Sobolev-type inequalities for a quadratic-plus-cubic potential on the line

(a) A particle on the line has H = −d²/dx² + V with V = |x|³/2 + 9x² (ħ²/2m = 1). E₀ is its lowest energy. Bound E₀ from below by integrals over the classically allowed region.
(b) E₀ is its lowest energy among odd states. The rest is as in (a).

Bounds are rounded outwards (lower ones down, upper ones up), and integrals are rounded up. Gaps and percentages come from the rounded numbers as printed.

(a) The ground state has no node, so work among even states. By symmetry all formulas are written for x > 0.

On the line, a well −v binds with energy at most κ², where κ^(2p − 1) = Cₚ∫vᵖ, C₁ = 1/2, C₂ = 3/16 and C₃ = 5/36 (Keller's sharp form of Sobolev's inequality). V increases, so with μ = V(R) it is at least μ − v, where v = μ − V on |x| < R and 0 elsewhere.

With x = Rs, μ − V = a(1 − s³) + b(1 − s²), where a = R³/2 and b = 9R². With Iₚ = ∫vᵖ over (0, R), E₀ ≥ μ − (2CₚIₚ)^(2/(2p − 1)).

I₁ = R(3a/4 + 2b/3) = 3R⁴/8 + 6R³. At R = 0.5, with each term rounded up, that is at most 0.0235 + 0.75 = 0.7735, so E₀ ≥ (1/2)·0.5³ + 9·0.5² − (0.7735)² > 1.71419.

I₂ = R(9a²/14 + 7ab/6 + 8b²/15) = 9R⁷/56 + 21R⁶/4 + 216R⁵/5. At R = 0.9, with each term rounded up, that is at most 0.08 + 2.8 + 25.51 = 28.39, so E₀ ≥ (1/2)·0.9³ + 9·0.9² − ((3/8)·28.39)^(2/3) > 2.81503.

I₃ = R(81a³/140 + 67a²b/42 + 59ab²/40 + 16b³/35) = 81R¹⁰/1120 + 201R⁹/56 + 4779R⁸/80 + 11664R⁷/35. At R = 1, with each term rounded up, that is at most 0.1 + 3.6 + 59.8 + 333.3 = 396.8, so E₀ ≥ 1/2 + 9 − ((5/18)·396.8)^(2/5) > 2.93994.

Upper bound. The mean energy of any trial state is at least E₀. The state ψ = e^(−a²x²/2) has ⟨xⁿ⁺²⟩/⟨xⁿ⟩ = (n + 1)/(2a²) and ⟨x⟩ = 1/(√π·a), and kinetic energy a²/2. So ⟨H⟩ = a²/2 + 1/(2√π·a³) + 9/(2a²), which has a minimum near a = 1.75, and a = 7/4 gives E₀ ≤ 49/32 + 32/(343√π) + 72/49 < 3.05328.

So 2.93994 ≤ E₀ ≤ 3.05328, a gap of 3.7% of the zero-point energy. Numerically (uncertified) E₀ ≈ 3.053185. On the same scale the lower bounds 1.71419, 2.81503 and 2.93994 miss it by 44%, 7.8% and 3.7%, and the upper by 0.0031%.

(b) Writing ψ = xf(|x|) makes f a radial function in 3 dimensions, with ∇²f = f″ + 2f′/x and weight x². Below, x stands for |x|.

In the variable ln x, H ≥ μ says that the well x²(μ − V) binds with κ ≤ 1/2. V increases, so for μ = V(R) it is enough that Cₚ∫x^(2p − 1)(μ − V)ᵖ dx over (0, R) is at most (1/2)^(2p − 1).

With x = Rs, μ − V = a(1 − s³) + b(1 − s²), where a = R³/2 and b = 9R². Let Iₚ = ∫x^(2p − 1)(μ − V)ᵖ over (0, R).

I₁ = R²(3a/10 + b/4) = 3R⁵/20 + 9R⁴/4. At R = 0.8, with each term rounded up, that is at most 0.0492 + 0.9216 = 0.9708, within the allowed 1, so E₀ ≥ (1/2)·0.8³ + 9·0.8² = 752/125 = 6.016.

I₂ = R⁴(9a²/140 + 13ab/126 + b²/24) = 9R¹⁰/560 + 13R⁹/28 + 27R⁸/8. At R = 0.8, with each term rounded up, that is at most 0.0018 + 0.0624 + 0.5663 = 0.6305, within the allowed 2/3, so E₀ ≥ (1/2)·0.8³ + 9·0.8² = 752/125 = 6.016.

I₃ = R⁶(a³/60 + 73a²b/1848 + 269ab²/8580 + b³/120) = R¹⁵/480 + 219R¹⁴/2464 + 7263R¹³/5720 + 243R¹²/40. At R = 0.75, with each term rounded up, that is at most 0.0001 + 0.0016 + 0.0302 + 0.1925 = 0.2244, within the allowed 9/40, so E₀ ≥ (1/2)·0.75³ + 9·0.75² = 675/128 > 5.2734.

Upper bound. The state f = e^(−a²x²/2) has ⟨xⁿ⁺²⟩/⟨xⁿ⟩ = (n + 3)/(2a²) and ⟨x⟩ = 2/(√π·a), and kinetic energy 3a²/2. So ⟨H⟩ = 3a²/2 + 2/(√π·a³) + 27/(2a²), which has a minimum near a = 1.76, and a = 7/4 gives E₀ ≤ 147/32 + 128/(343√π) + 216/49 < 9.2125.

So 6.0160 ≤ E₀ ≤ 9.2125, a gap of 35% of the height above the bottom of the well. Numerically (uncertified) E₀ ≈ 9.21143. On the same scale the lower bounds 6.0160, 6.0160 and 5.2734 miss it by 35%, 35% and 43%, and the upper by 0.012%.